Sturmian bounds for LiH₄⁶⁺ as a piece of the face-centred cubic lattice

Nuclei 1–5, of charges 1, 1, 3, 1, 1, are fixed at (0,1,1), (1,1,0), (2,0,0), (3,0,1) and (4,1,1), in units of 0.8/√2. An electron in ℝ³, at distances r₁, …, r₅ from them, has H = −½Δ − 1/r₁ − 1/r₂ − 3/r₃ − 1/r₄ − 1/r₅ in atomic units. We enclose its ground energy E.

Bounds are rounded outwards (lower ones down, upper ones up), and the ratios Mv/v up for E's lower bound and down for its upper one. Gaps and percentages of −E come from the printed bounds.

The point group C₂ makes the sites within {1,5} and {2,4} equivalent. The table gives the distances Rᵢⱼ, the potential of the other charges Zⱼ, and ⟨H⟩ (rounded up) in each nucleus's own 1s orbital. Distances, overlaps and matrices are shown rounded, but used unrounded.
site | to 1 | to 2 | to 3 | to 4 | to 5 | Σ Zⱼ/Rᵢⱼ | 1s energy
1 | 0 | 0.8 | 1.39 | 1.79 | 2.26 | 4.42 | −4.07
2 | 0.8 | 0 | 0.8 | 1.39 | 1.79 | 6.28 | −4.81
3 | 1.39 | 0.8 | 0 | 0.8 | 1.39 | 3.94 | −8.37
Site 3 gives E ≤ −8.37, and merging all 7 units of charge gives E ≥ −24.5.

In the inner product of −½Δ + k²/2, k/rᵢ = Σₙ Pᵢₙ/n, where Pᵢₙ projects on the n² Sturmians of shell n about site i (hydrogen orbitals, all with exponent k). So H ≥ −k²/2 exactly when K = Σ ZᵢPᵢₙ/n is at most k (Birman–Schwinger). Past shell N, replacing 1/n by 1/(N+1) raises K and gives a lower bound on E, while replacing it by 0 gives an upper bound. As Σₙ Pᵢₙ = 1, either leaves a finite matrix.

For N = 1, K ≤ 3.5 + ½Σ ZᵢPᵢ₁, and that sum's nonzero eigenvalues are those of Mᵢⱼ = S(Rᵢⱼ)Zⱼ, with the overlap S(R) = (1+kR)e^(−kR). For a positive v, the top one lies between the least and greatest (Mv)ᵢ/vᵢ (Collatz–Wielandt). At k = 5.1, S(0.8) = 0.086, S(1.39) = 0.0069, S(1.79) = 0.0011 and the rest are under 0.0005. Here are M, with its columns summed over equivalent sites, and a v:
M | 1,5 | 2,4 | 3 | v | Mv/v
1 | 1.000 | 0.087 | 0.021 | 1 | 1.108
2 | 0.087 | 1.007 | 0.258 | 1 | 1.352
3 | 0.014 | 0.172 | 3 | 1 | 3.186
So K ≤ 3.5 + 3.186/2 ≤ 5.1, and E ≥ −13.005.
For the upper bound, K ≥ Σ ZᵢPᵢ₁. At k = 3.2, S(0.8) = 0.275, S(1.39) = 0.064, S(1.79) = 0.022 and S(2.26) = 0.0059. Here are M, with its columns summed over equivalent sites, and a v:
M | 1,5 | 2,4 | 3 | v | Mv/v
1 | 1.006 | 0.297 | 0.193 | 1 | 3.444
2 | 0.297 | 1.064 | 0.826 | 3 | 3.365
3 | 0.129 | 0.550 | 3 | 8 | 3.222
So K reaches 3.222 ≥ 3.2, and E ≤ −5.12.

More shells, with k tuned, give these bounds in interval arithmetic. Only functions invariant under C₂ are needed, as the ground state is positive.
N | functions | tail 7/(N+1) | lower | upper | gap/(−E) | time
1 | 3 | 7/2 | −12.6 | −5.2 | 87% | 10 ms
2 | 13 | 7/3 | −9.82 | −6.48 | 39% | 10 ms
3 | 36 | 7/4 | −9.00 | −7.47 | 18% | 10 ms
4 | 76 | 7/5 | −8.73 | −8.01 | 8.5% | 20 ms
6 | 229 | 1 | −8.58 | −8.33 | 3.0% | 50 ms
8 | 512 | 7/9 | −8.53 | −8.41 | 1.4% | 0.2 s
12 | 1628 | 7/13 | −8.502 | −8.460 | 0.50% | 2.3 s
From N = 8 to 12 the gap falls like N^−2.6. The upper bound passes site 3's −8.37 by N = 8. An uncertified Ritz calculation in 260 Gaussians gives −8.485.

A cut only misprices the weight beyond it. Here, uncertified, are the N = 12 trial state's weights ⟨Pᵢₙ⟩ in percent, the Gaussians' ⟨1/rᵢ⟩ = −∂E/∂Zᵢ, and the same derivative of the N = 2 lower bound.
site | n=1 | 2 | 3 | 4 | 5 | 6 | n>6 | ⟨1/rᵢ⟩ | at N=2
1 | 0.6 | 5.0 | 19.1 | 30.3 | 18.4 | 7.6 | 19.0 | 0.752 | 1.36
2 | 9.4 | 31.0 | 34.6 | 11.3 | 4.8 | 2.3 | 6.6 | 1.30 | 1.59
3 | 88.4 | 10.5 | 0.8 | 0.2 | <0.1 | <0.1 | 0.1 | 3.00 | 4.00
So ⟨−½Δ⟩ ≈ −8.485 + 2×0.752 + 2×1.30 + 3×3.00 ≈ 4.6. Cutting only some sites from 8 shells to 2 drops the lower bound from −8.529 to −9.337 for {1,5} (9.6% of −E), −8.821 for {2,4} (3.5%) and −8.533 for {3} (0.047%).

Taking one nucleus away, with the others fixed, releases its repulsion less the rise in E:
removed | N | new E | repulsion lost | net energy released
1 | 8 | [−7.775, −7.696] | [4.416, 4.417] | [3.61, 3.74]
2 | 8 | [−7.29, −7.18] | [6.280, 6.281] | [4.95, 5.12]
3 | 11 | [−2.9615, −2.9580] | [11.830, 11.831] | [6.286, 6.333]
Losing nucleus 3 provably releases most among these.